Concavity in a coupling for the three-state quantum Potts model on an open chain of three sites

The bonds ⟨ij⟩ are 1–2, 2–3. Each site has one of three colours. A bond with equal colours has energy J, and each change of one site's colour has amplitude −h. Bound the lowest eigenvalue E(J) over the whole range given, and at its midpoint the ground-state mean O of dH/dJ, which is the number of bonds with equal colours.
  (a) h = 2; −2 ≤ J ≤ 0
  (b) h = 1; −3 ≤ J ≤ −1

Bounds are rounded outwards (lower ones down, upper ones up). Percentages come from the rounded numbers as printed.

(a) No off-diagonal element is positive, so by Perron–Frobenius some ground state is nonnegative and has every symmetry. Up to the site permutation (1 3), and renaming the colours, the amplitudes (with their weights) are ψ₁ on AAA (3), ψ₂ on AAB (12), ψ₃ on ABA (6), ψ₄ on ABC (6). The weight w counts the configurations that share an amplitude. H is symmetric for the squared norm Σ wψ², and ⟨H⟩ = Σ wψ(Hψ)/Σ wψ². On the amplitudes, H acts as
  (Hψ)₁ = 2Jψ₁ − 8ψ₂ − 4ψ₃
  (Hψ)₂ = −2ψ₁ + (−4 + J)ψ₂ − 2ψ₃ − 4ψ₄
  (Hψ)₃ = −2ψ₁ − 4ψ₂ − 2ψ₃ − 4ψ₄
  (Hψ)₄ = −8ψ₂ − 4ψ₃

For any positive ψ, the lowest level is a weighted average of the entry-by-entry ratios Hψ/ψ, as the overlap of ψ with that nonnegative ground state shows. So the least ratio is a lower bound (Barta). Barta's bound at the two ends:
  at J = −2, ψ = (24, 20, 17, 17) gives Hψ = (−324, −270, −230, −228) and E ≥ −230/17 ≥ −13.53
  at J = 0, ψ = (1, 1, 1, 1) gives Hψ = (−12, −12, −12, −12) and E ≥ −12
A minimum of linear functions is concave, so in between E lies above the chord through these bounds: E ≥ −12 + 0.765J.

The trial state (13, 12, 11, 11) gives
  E ≤ [−5460 − 20160 − 9240 − 9240 + (1014 + 1728)J]/(507 + 1728 + 726 + 726) = (−44100 + 2742J)/3687,
so −12.765 ≤ E(−1) ≤ −12.7. The midpoint's ground state is a trial state at both ends, so E(midpoint ± s) ≤ E(midpoint) ± sO. Thus (−12 + 12.7) ≤ O ≤ (−12.7 + 13.53), or 0.700 ≤ O ≤ 0.830. Numerically (uncertified) E(−1) ≈ −12.705 and O ≈ 0.744, so the range is 17% of |O|.

(b) Now
  (Hψ)₁ = 2Jψ₁ − 4ψ₂ − 2ψ₃
  (Hψ)₂ = −ψ₁ + (−2 + J)ψ₂ − ψ₃ − 2ψ₄
  (Hψ)₃ = −ψ₁ − 2ψ₂ − ψ₃ − 2ψ₄
  (Hψ)₄ = −4ψ₂ − 2ψ₃

Barta's bound at the two ends:
  at J = −3, ψ = (40, 21, 14, 13) gives Hψ = (−352, −185, −122, −112) and E ≥ −185/21 ≥ −8.81
  at J = −1, ψ = (24, 20, 17, 17) gives Hψ = (−162, −135, −115, −114) and E ≥ −115/17 ≥ −6.77
The chord gives E ≥ −5.75 + 1.02J.

The trial state (6, 4, 3, 3) gives
  E ≤ [−396 − 1104 − 414 − 396 + (216 + 192)J]/(108 + 192 + 54 + 54) = (−2310 + 408J)/408,
so −7.790 ≤ E(−2) ≤ −7.66. The ends then give (−6.77 + 7.66) ≤ O ≤ (−7.66 + 8.81), or 0.890 ≤ O ≤ 1.150. Numerically E(−2) ≈ −7.664 and O ≈ 1.015, so the range is 26% of |O|.